The anatomy of a DQG certificate for singlet ScP, (6e, 9o)

The bond length is set to 2.17 Å. H is the Coulomb Hamiltonian of 6 electrons in the 9 natural orbitals of a ¹A₁ CASSCF/cc-pVDZ solution, with 15 inner orbitals (9 a₁, 3 b₁, 3 b₂) kept full. This finite model is defined by its integrals in double precision, and its lower bounds say nothing about the continuum.

Orbitals (C2v labels; main atomic weights; outer means beyond the valence shells):
1 (b₁), 2 (b₂): π; P 3p 69%, Sc 3d 28%
3 (a₁): σ; P 3p 55%, Sc 4s 29%
4 (a₁): σ*; Sc 4s 51%, P 3p 36%, non-valence 13%
5 (b₁), 6 (b₂): π*; Sc 3d 62%, P 3p 31%
7 (a₁): σ on Sc; Sc 3d 59%, P 3p 6%, non-valence 32%
8 (a₁), 9 (a₂): outer P dδ

The determinant Φ with occupations |222000000⟩ lies at −1100.3929 hartree. E is H's lowest singlet eigenvalue, in millihartree (mEh) from there, and −E will be called the correlation energy. Which spin and symmetry blocks of the D, Q and G conditions carry the lower bound, and which squares hold its slack?

Energy bounds are rounded outwards (lower ones down, upper ones up). The gaps and percentages that follow come from the printed numbers, except the channels' shares in Φ and Ψ, which are rounded to add up to 100%.

⟨H⟩ is linear in the one- and two-electron density matrices (the moments), so its minimum under conditions that every state obeys is a lower bound, here certified in interval arithmetic. The minimizing moments are called the optimum. With annihilators a, occupations n = a†a and their total N, ⟨B†B⟩ ≥ 0 for any linear combination B of monomials aa (D), a†a† (Q) or a†a (G). For aaa (T1) or a†aa (T2), the three-electron terms cancel in ⟨B†B + BB†⟩ ≥ 0. T2′ is ⟨B†B + CC†⟩ ≥ 0, where C is of type a†aa and B adds single annihilators to it. The moments are spin-invariant, and obey the sum rules ⟨X(N − 6)⟩ = ⟨XS_z⟩ = 0 for X = 1 or a†a. So the 6 electrons form 6 singlet and 9 triplet pairs, and the 12 holes 21 and 45. The singlet operators are P(p,q) = (a_p↑a_q↓ + a_q↑a_p↓)/√2, P(p,p) = a_p↑a_p↓ and C(p,q) = (a†_p↑a_q↑ + a†_p↓a_q↓)/√2, and the triplets are represented by R(p,q) = a_p↑a_q↑ and M(p,q) = a†_p↑a_q↓. Each condition thus splits into a singlet and a triplet channel, which are matrices with a row for each operator.

Full CI (672 ¹A₁ functions) gives a state Ψ with the leading weights |222000000⟩ 0.820, |220200000⟩ 0.069, |112011000⟩ 0.022, |202002000⟩ 0.015, |022020000⟩ 0.015, |121110000⟩ 0.0081 and occupations 1.905, 1.905, 1.802, 0.176, 0.085, 0.085, 0.021, 0.010, 0.010. Ψ proves E ≤ −131.107 and is numerically exact, so a lower bound's gap to that is its own slack. DQG gives E ≥ −144.12 in 0.4 s, a gap of 13.013 mEh, or 9.9% of the correlation energy.

The multipliers found write H − L = Σ w B†B, with L the bound and w ≥ 0 in mEh, up to the sum rules and the spin average. So in Φ the squares add up to −L = 144.12 mEh. These are the largest, with the leading terms of each normalized B (all such details are uncertified).
block | terms of B that annihilate Φ | its other terms | w | ⟨B†B⟩ in Φ | product
G singlet A₁ | 0.47 C(1,5) − 0.47 C(2,6) − 0.35 C(3,7) + … | 0.20 C(5,1) − 0.20 C(6,2) + 0.17 C(4,3) − 0.09 C(7,3) + … | 767 | 0.11 | 84.4
D singlet A₁ | 0.49 P(8,8) + 0.49 P(9,9) + 0.40 P(5,5) + … | 0.13 P(1,1) + 0.13 P(2,2) + 0.10 P(3,3) | 212 | 0.041 | 8.69
G singlet B₁ | 0.69 C(1,8) − 0.69 C(2,9) + … | 0.07 C(8,1) − 0.07 C(9,2) + 0.05 C(5,3) + 0.03 C(7,1) − 0.01 C(4,1) | 573 | 0.014 | 8.02
G singlet B₂ | 0.69 C(1,9) + 0.69 C(2,8) + … | 0.07 C(8,2) + 0.07 C(9,1) + 0.05 C(6,3) − 0.03 C(7,2) + 0.01 C(4,2) | 573 | 0.014 | 8.02
That is 76% of the sum.

In Ψ they add up to the gap, and the bound would be exact if every B annihilated Ψ. These are the largest there.
block | terms of B that annihilate Φ | its other terms | w | ⟨B†B⟩ in Ψ | product
G singlet A₁ | 0.47 C(1,5) − 0.47 C(2,6) − 0.35 C(3,7) + … | 0.20 C(5,1) − 0.20 C(6,2) + 0.17 C(4,3) − 0.09 C(7,3) + … | 767 | 0.0035 | 2.68
D singlet A₁ | 0.49 P(8,8) + 0.49 P(9,9) + 0.40 P(5,5) + … | 0.13 P(1,1) + 0.13 P(2,2) + 0.10 P(3,3) | 212 | 0.0028 | 0.594
G singlet B₁ | 0.69 C(1,8) − 0.69 C(2,9) + … | 0.07 C(8,1) − 0.07 C(9,2) + 0.05 C(5,3) + 0.03 C(7,1) − 0.01 C(4,1) | 573 | 0.00086 | 0.493
G singlet B₂ | 0.69 C(1,9) + 0.69 C(2,8) + … | 0.07 C(8,2) + 0.07 C(9,1) + 0.05 C(6,3) − 0.03 C(7,2) + 0.01 C(4,2) | 573 | 0.00086 | 0.493
That is 33% of the sum.

Each channel's share of those two sums, over all its squares before rounding, and the bound without it:
channel | rows | in Φ | in Ψ | E ≥ without it | factor on the gap
D singlet | 45 | 14% | 18% | −157.9 | ×2.06
D triplet | 36 | 2% | 16% | −154.7 | ×1.81
Q singlet | 45 | 2% | 2% | −146.73 | ×1.20
Q triplet | 36 | < 1% | < 1% | −144.12 | ×1.00
G singlet | 81 | 74% | 52% | −687 | ×42.7
G triplet | 81 | 8% | 12% | −147.20 | ×1.24

Without the G singlet, the optimum violates G, for example on orbitals 2 [π], 3 [σ], 4 [σ*] and 6 [π*]. Take B₁ = a†₆↑a₂↑, B₂ = a†₃↑a₄↑ and B₃ = a†₃↓a₄↓.
rounded mean of | Ψ | optimum
B₁†B₁ = n₂↑(1−n₆↑) = n₂↑ − n₂↑n₆↑ | 0.950 | 0.735
B₂†B₂ = (1−n₃↑)n₄↑ = n₄↑ − n₃↑n₄↑ | 0.086 | 0.202
B₃†B₃ = (1−n₃↓)n₄↓ = n₄↓ − n₃↓n₄↓ | 0.086 | 0.202
B₁†B₂ = a†₂↑a₆↑a†₃↑a₄↑ = −a†₂↑a†₃↑a₆↑a₄↑ | 0.030 | 0.381
B₁†B₃ = a†₂↑a₆↑a†₃↓a₄↓ = −a†₂↑a†₃↓a₆↑a₄↓ | 0.056 | 0.382
B₂†B₃ = a†₄↑a₃↑a†₃↓a₄↓ = −a†₃↓a†₄↑a₄↓a₃↑ | 0.006 | −0.003
For B = B₁ − B₂ − B₃, the last column gives ⟨B†B⟩ = 0.735 + 0.202 + 0.202 − 2×0.381 − 2×0.382 − 2×0.003 = −0.393, against 0.962 in Ψ.

Without the D singlet, the optimum violates D, for example on orbitals 3 [σ], 4 [σ*] and 7 [σ on Sc]. Take B₁ = a₃↓a₃↑, B₂ = a₄↓a₄↑ and B₃ = a₇↓a₇↑.
rounded mean of | Ψ | optimum
B₁†B₁ = n₃↑n₃↓ | 0.884 | 0.870
B₂†B₂ = n₄↑n₄↓ | 0.078 | 0.054
B₃†B₃ = n₇↑n₇↓ | 0.003 | −0.008
B₁†B₂ = a†₃↑a†₃↓a₄↓a₄↑ | −0.259 | −0.253
B₁†B₃ = a†₃↑a†₃↓a₇↓a₇↑ | −0.043 | −0.094
B₂†B₃ = a†₄↑a†₄↓a₇↓a₇↑ | 0.014 | −0.030
The last column's −0.008 for B₃ is already impossible, and the cross terms make it worse. For B = B₁ + 2B₂ + 2B₃, ⟨B†B⟩ = 0.870 + 4×0.054 − 4×0.008 − 4×0.253 − 4×0.094 − 8×0.030 = −0.574, against 0.112 in Ψ.

Without the D triplet, the optimum violates D, for example on orbitals 1, 2 [π] and 8, 9 [outer P dδ]. Take B₁ = a₂↑a₁↑ and B₂ = a₉↑a₈↑.
rounded mean of | Ψ | optimum
B₁†B₁ = n₁↑n₂↑ | 0.914 | 0.869
B₂†B₂ = n₈↑n₉↑ | 0.001 | 0.001
B₁†B₂ = a†₁↑a†₂↑a₉↑a₈↑ | 0.034 | 0.075
For B = B₁ − 8B₂, the last column gives ⟨B†B⟩ = 0.869 + 64×0.001 − 16×0.075 = −0.267, against 0.434 in Ψ.

Without the G triplet, the optimum violates G, for example on orbital 4 [σ*]. For B = a†₄↑a₄↓, B†B = (1−n₄↑)n₄↓ = n₄↓ − n₄↑n₄↓ has the mean 0.010 in Ψ, but −0.007 in that optimum.

Without the Q singlet, the optimum violates Q, for example on orbitals 1 [π], 3 [σ] and 4 [σ*]. Take B₁ = a†₄↑a†₄↓, B₂ = a†₃↑a†₃↓ and B₃ = a†₁↑a†₁↓.
rounded mean of | Ψ | optimum
B₁†B₁ = (1−n₄↑)(1−n₄↓) = 1 − n₄↑ − n₄↓ + n₄↑n₄↓ | 0.902 | 0.880
B₂†B₂ = (1−n₃↑)(1−n₃↓) = 1 − n₃↑ − n₃↓ + n₃↑n₃↓ | 0.083 | 0.093
B₃†B₃ = (1−n₁↑)(1−n₁↓) = 1 − n₁↑ − n₁↓ + n₁↑n₁↓ | 0.023 | 0.023
B₁†B₂ = a₄↓a₄↑a†₃↑a†₃↓ = a†₃↑a†₃↓a₄↓a₄↑ | −0.259 | −0.285
B₁†B₃ = a₄↓a₄↑a†₁↑a†₁↓ = a†₁↑a†₁↓a₄↓a₄↑ | −0.013 | −0.059
B₂†B₃ = a₃↓a₃↑a†₁↑a†₁↓ = a†₁↑a†₁↓a₃↓a₃↑ | 0.006 | −0.018
For B = B₁ + 2B₂ + 2B₃, the last column gives ⟨B†B⟩ = 0.880 + 4×0.093 + 4×0.023 − 4×0.285 − 4×0.059 − 8×0.018 = −0.176, against 0.286 in Ψ.

Dropping a single symmetry block of G gives these lower bounds, and factors on the gap.
symmetry | rows | singlet | triplet
A₁ | 25 | −682 (×42.3) | −145.99 (×1.14)
A₂ | 16 | −145.57 (×1.11) | −144.12 (×1.00)
B₁ | 20 | −171.6 (×3.11) | −144.77 (×1.05)
B₂ | 20 | −171.6 (×3.11) | −144.77 (×1.05)

Adding three-index channels to DQG, one at a time:
added | rows | E ≥ | gap closed | seconds
T1 doublet | 240 | −141.56 | 20% | 0.7
T1 quartet | 84 | −144.07 | 0.4% | 0.4
T2′ doublet | 738 | −132.671 | 88% | 3.8
T2′ quartet | 324 | −139.48 | 36% | 0.9
all four | 1386 | −132.671 | 88% | 5.1